One electron on the bare nuclei of CH₆FNSi (SMILES NC(F)[SiH3])

The 10 nuclei of CH₆FNSi are fixed by this idealized Z-matrix, in bohr and degrees:
N1
C2 N1 2.75
F3 C2 2.55 N1 106
Si4 C2 3.5 N1 114 F3 120
H5 N1 1.95 C2 107 F3 −55
H6 N1 1.95 C2 107 F3 60
H7 C2 2.05 N1 110 H5 −170
H8 Si4 2.8 C2 111 N1 −175
H9 Si4 2.8 C2 111 N1 −55
H10 Si4 2.8 C2 112 N1 65
One nonrelativistic electron in ℝ³ has H = −½Δ − Σ Zᵢ/rᵢ in atomic units. We enclose the deepest levels of this ion, CH₆FNSi⁴¹⁺.

Bounds are rounded outwards (lower ones down, upper ones up). Percentages come from the printed numbers.

Near a nucleus Z, the other 9 attract by Φ + U₁ + U₂ + …, where the multipole Uₗ has the angular mean square (Mₗrˡ)²/(2l+1), so M₁ is the field. Its 1s level should be near e = −Z²/2 − Φ. Distances are shown rounded, but all sums use them unrounded.
F3: Φ = 7/4.23 + 6/2.55 + 14/4.96 + 1/4.52 + 1/4.59 + 1/3.70 + 1/5.85 + 1/5.95 + 1/7.35 ≈ 8.013, so e ≈ −48.513. The fields, 0.92 from C2, 0.57 from Si4, 0.39 from N1, 0.073 from H7 and 5 more, combine to M₁ = 1.84; M₂ = 0.458 and M₃ = 0.141.
Si4: Φ = 7/5.26 + 6/3.5 + 9/4.96 + 1/5.58 + 1/6.94 + 1/4.64 + 3×1/2.8 ≈ 6.471, so e ≈ −104.471. The fields, 0.49 from C2, 0.37 from F3, 0.25 from N1, 0.13 from H8 and 5 more, combine to M₁ = 0.992; M₂ = 0.196 and M₃ = 0.077.

Cutting space into disjoint balls and their exterior, with Neumann conditions, lowers every level. For a nucleus alone in a ball of radius d, the slopes of hydrogen's regular s and p solutions at Zd give floors, in units of Z²: Si (d = 1) has its first two levels above −0.501×196 and −0.127×196; F (d = 1.1) has its first two levels above −0.501×81 and −0.142×81; N (d = 0.7) has no level under −0.508×49; C (d = 0.7) has no level under −0.522×36; H (d = 0.6) has no level under −2.557. In N1's ball the others attract by at most Σ Z/(distance − 0.7) ≈ 6/2.05 + 9/3.53 + 14/4.56 + 2×1/1.25 + 1/3.25 + 1/6.90 + 1/5.40 + 1/5.60, which rounds up to 11.0. The exterior's potential is harmonic, so it is lowest on some ball's surface. For each ball, here are that attraction, the floors under its first two levels, and the floor under the potential on its surface.
ball | others | first | second | surface
N1 | 11.0 | −35.9 | – | −21.0
C2 | 15.4 | −34.2 | – | −24.0
F3 | 11.6 | −52.2 | −23.2 | −19.8
Si4 | 8.7 | −106.9 | −33.6 | −22.7
H7 (the worst H) | 13.7 | −16.3 | – | −15.4
So at most 2 levels lie under ρ = −35.9, set by N1's first level, and the ground energy is at least −106.9, against −882 for the united atom. The balls tried give no ρ a full hartree above the 1s levels of C and N, so those aren't enclosed.

With that count, Temple's lower bound lies about σ²/(−35.9 − e) under the energy of a trial function with variance σ². A plain 1s has σ² ≈ M₁²/Z² + 9M₂²/2Z⁴ + 45M₃²/Z⁶. The factor 1 + Σ Uₗ(1/(lZ²) + r/((l+1)Z)), over l ≤ L, cancels those multipoles and gains about 9M₁²/4Z⁴ + 15M₂²/2Z⁶ + 525M₃²/8Z⁸.
F3: σ² ≈ 1.84²/81 + 0.458²/1458 + 0.141²/11810 ≈ 0.042, and with every remainder bounded it is at most 0.042, costing 0.042/12.6 = 0.0033. Polarizing gains 0.0012 + 3.0×10⁻⁶ + 3.0×10⁻⁸, and leaves σ² ≤ 0.00021, 1.3×10⁻⁵, 1.1×10⁻⁵ for L = 1, 2, 3.
Si4: σ² ≈ 0.992²/196 + 0.196²/8537 + 0.077²/167323 ≈ 0.0050, and with every remainder bounded it is at most 0.0051, costing 0.0051/68.6 = 7.4×10⁻⁵. Polarizing gains 5.8×10⁻⁵ + 3.8×10⁻⁸ + 2.6×10⁻¹⁰, and leaves σ² ≤ 5.0×10⁻⁶, 6.3×10⁻⁸, 2.5×10⁻⁸ for L = 1, 2, 3.

Lehmann's method treats the 2 functions together: if (H−λ)(H−ρ) is negative on the span of m of them, m levels lie between λ and ρ. Terms between sites are bounded by Cauchy–Schwarz. This and Ritz's upper bounds take 0.2 s of interval arithmetic. The table has each level's enclosure without polarization, its widths before rounding as L grows, and the best enclosure.
level | near | L=0 | widths at L=1, 2, 3 | best | width/Φ
1 | Si4 | [−104.471018, −104.470943] | 7×10⁻⁸, 9×10⁻¹⁰, 3×10⁻¹⁰ | [−104.471001009, −104.471001008] | 2×10⁻⁸%
2 | F3 | [−48.5167, −48.5133] | 2×10⁻⁵, 9×10⁻⁷, 7×10⁻⁷ | [−48.5145058, −48.5145050] | 1×10⁻⁵%

To more digits F3's e is in [−48.5133382, −48.5133381], so level 2 lies between 0.00116 and 0.00117 below it. The balls' −106.9 was 2.3% too low.